Rydberg blockade on a triangulated polyhedron with 22 vertices, at detuning Δ = 1

Among 22 atoms, the blockaded pairs are the path 1–2–…–22, 1–4, 1–6, 1–7, 1–8, 2–4, 2–8, 2–9, 3–9, 3–18, 3–19, 4–6, 4–18, 5–13, 5–17, 5–18, 6–12, 6–13, 7–11, 7–12, 8–10, 8–11, 9–19, 9–20, 10–15, 10–20, 11–14, 11–15, 12–14, 13–16, 13–17, 14–16, 15–20, 15–21, 16–21, 17–21, 17–22, 18–22, 19–22, 20–22. No such pair may be doubly excited. In units of half the Rabi frequency, H = −Σ σˣᵢ − Δk on the allowed configurations, where k counts excited atoms and Δ = 1. Bound the lowest energy E₀.

Bounds, including those on Hψ/ψ, ⟨k⟩ and the cliques' levels, are rounded outwards (lower ones down, upper ones up). Widths come from the printed bounds.

Keeping the blockade only inside the cliques {1,2,8}, {3,18,19}, {4,5,6}, {7,11,12}, {9,10,20}, {13,14,16}, {15}, {17,21,22} enlarges the space, which can only lower the energy. Each clique is then a superatom whose drive grows as √size, with lowest level −(1 + √(1 + 4×3))/2 > −2.303 and −(1 + √(1 + 4×1))/2 > −1.619, so E₀ ≥ −7×2.303 − 1.619 = −17.74.

Off-diagonal elements are ≤ 0, so E₀ ≥ min Hψ/ψ for any ψ > 0 (Barta). The N(k) configurations with k excitations leave at most F(k) atoms free to be excited. Take ψ = 0.74ᵏ. Then Hψ/ψ (last column) is lowest for an excited set that leaves the most free:
k | N | such a set | its free atoms | F | −k/0.74 − k − 0.74F ≥
0 | 1 | {} | {1…22} | 22 | −16.28
1 | 22 | {1} | {3,5,9…22} | 16 | −14.2
2 | 171 | {1,3} | {5,10…17,20,21,22} | 12 | −13.59
3 | 570 | {1,3,5} | {10,11,12,14,15,16,20,21,22} | 9 | −13.72
4 | 795 | {1,3,5,12} | {10,15,16,20,21,22} | 6 | −13.85
5 | 392 | {1,3,5,10,12} | {16,21,22} | 3 | −13.98
6 | 54 | {1,3,5,10,12,16} | {22} | 1 | −14.85
7 | 2 | {1,3,5,10,12,16,22} | {} | 0 | −16.46
So this ψ gives E₀ ≥ −16.46. From above, ψ = 0.65ᵏ weights the rows by N×0.4225ᵏ ≈ 1, 9.30, 30.5, 43.0, 25.3, 5.28, 0.307, 0.00481. The unrounded weights give ⟨k⟩ ≥ 2.866, so E₀ ≤ −(1 + 2/0.65)⟨k⟩ ≤ −11.68.

Now let ψ be any function of k. Barta gives E₀ ≥ −13.93 if every ratio r(k) = ψ(k+1)/ψ(k) has F(k)r(k) ≤ 13.93 − k − k/r(k−1). Rounding each down:
  r(0) = 13.93/22 → 0.633
  r(1) = (13.93 − 1 − 1/0.633)/16 → 0.709
  r(2) = (13.93 − 2 − 2/0.709)/12 → 0.759
  r(3) = (13.93 − 3 − 3/0.759)/9 → 0.775
  r(4) = (13.93 − 4 − 4/0.775)/6 → 0.794
  r(5) = (13.93 − 5 − 5/0.794)/3 → 0.877
  r(6) = (13.93 − 6 − 6/0.877)/1 → 1.088
and finally 13.93 − 7 − 7/1.088 ≈ 0.50 ≥ 0. This is a tridiagonal eigenproblem with squared off-diagonals (k+1)F(k) = 22, 32, 36, 36, 30, 18, 7. Rayleigh's upper bound replaces F(k) by its mean (k+1)N(k+1)/N(k), giving 22, 2²×171/22 ≈ 31.1, 3²×570/171 ≈ 30.0, 4²×795/570 ≈ 22.3, 5²×392/795 ≈ 12.3, 6²×54/392 ≈ 4.96, 7²×2/54 ≈ 1.81.

Or each excited atom brings its own factor:
atoms | neighbours | factor | true occupation ≈
1, 2, 3, 7, 12, 14, 16, 19, 21, 22 | 1: {2,4,6,7,8} | 0.78 | 0.24
5, 10 | 5: {4,6,13,17,18} | 0.95 | 0.47
4, 6, 8, 9, 11, 13, 15, 17, 18, 20 | 4: {1,2,3,5,6,18} | 0.58 | 0.04
Of the 2007 configurations, none is worse than the first of these three:
  {2,5,7,10,14,19,21} excited, none free: −7 − 5/0.78 − 2/0.95 ≥ −15.516
  none excited, all free: −10×0.78 − 10×0.58 − 2×0.95 ≥ −15.500
  {4,8,12,15,17,19} excited, none free: −6 − 4/0.58 − 2/0.78 ≥ −15.461
So E₀ ≥ −15.516, against −16.46 with one factor.

Barta's and Rayleigh's bounds, each optimized separately, with parameters counted after symmetry and widths relative to the 5.1813 that driving provably gains below −7:
  ψ(k), from the two tridiagonal eigenvalues (7 parameters): [−13.9204, −11.7539], 42%
  a factor per excited atom (3 parameters): [−15.4930, −11.9995], 67%
  × a function of k (9 parameters): [−13.4940, −12.0415], 28%
  × a factor per free atom (12 parameters): [−12.7618, −12.1397], 12%
  × second-neighbour pair factors (17 parameters): [−12.5966, −12.1515], 8.6%
  eigenvector (all 2007 configurations): [−12.1814, −12.1813]

Eigenvectors also give E₀ ≥ −11.33 at Δ = 0.75 and −13.1739 at 1.25. By concavity in Δ, the ground state's ⟨k⟩ lies between 4(12.1813 − 11.33) = 3.4052 and 4(13.1739 − 12.1813) = 3.9704.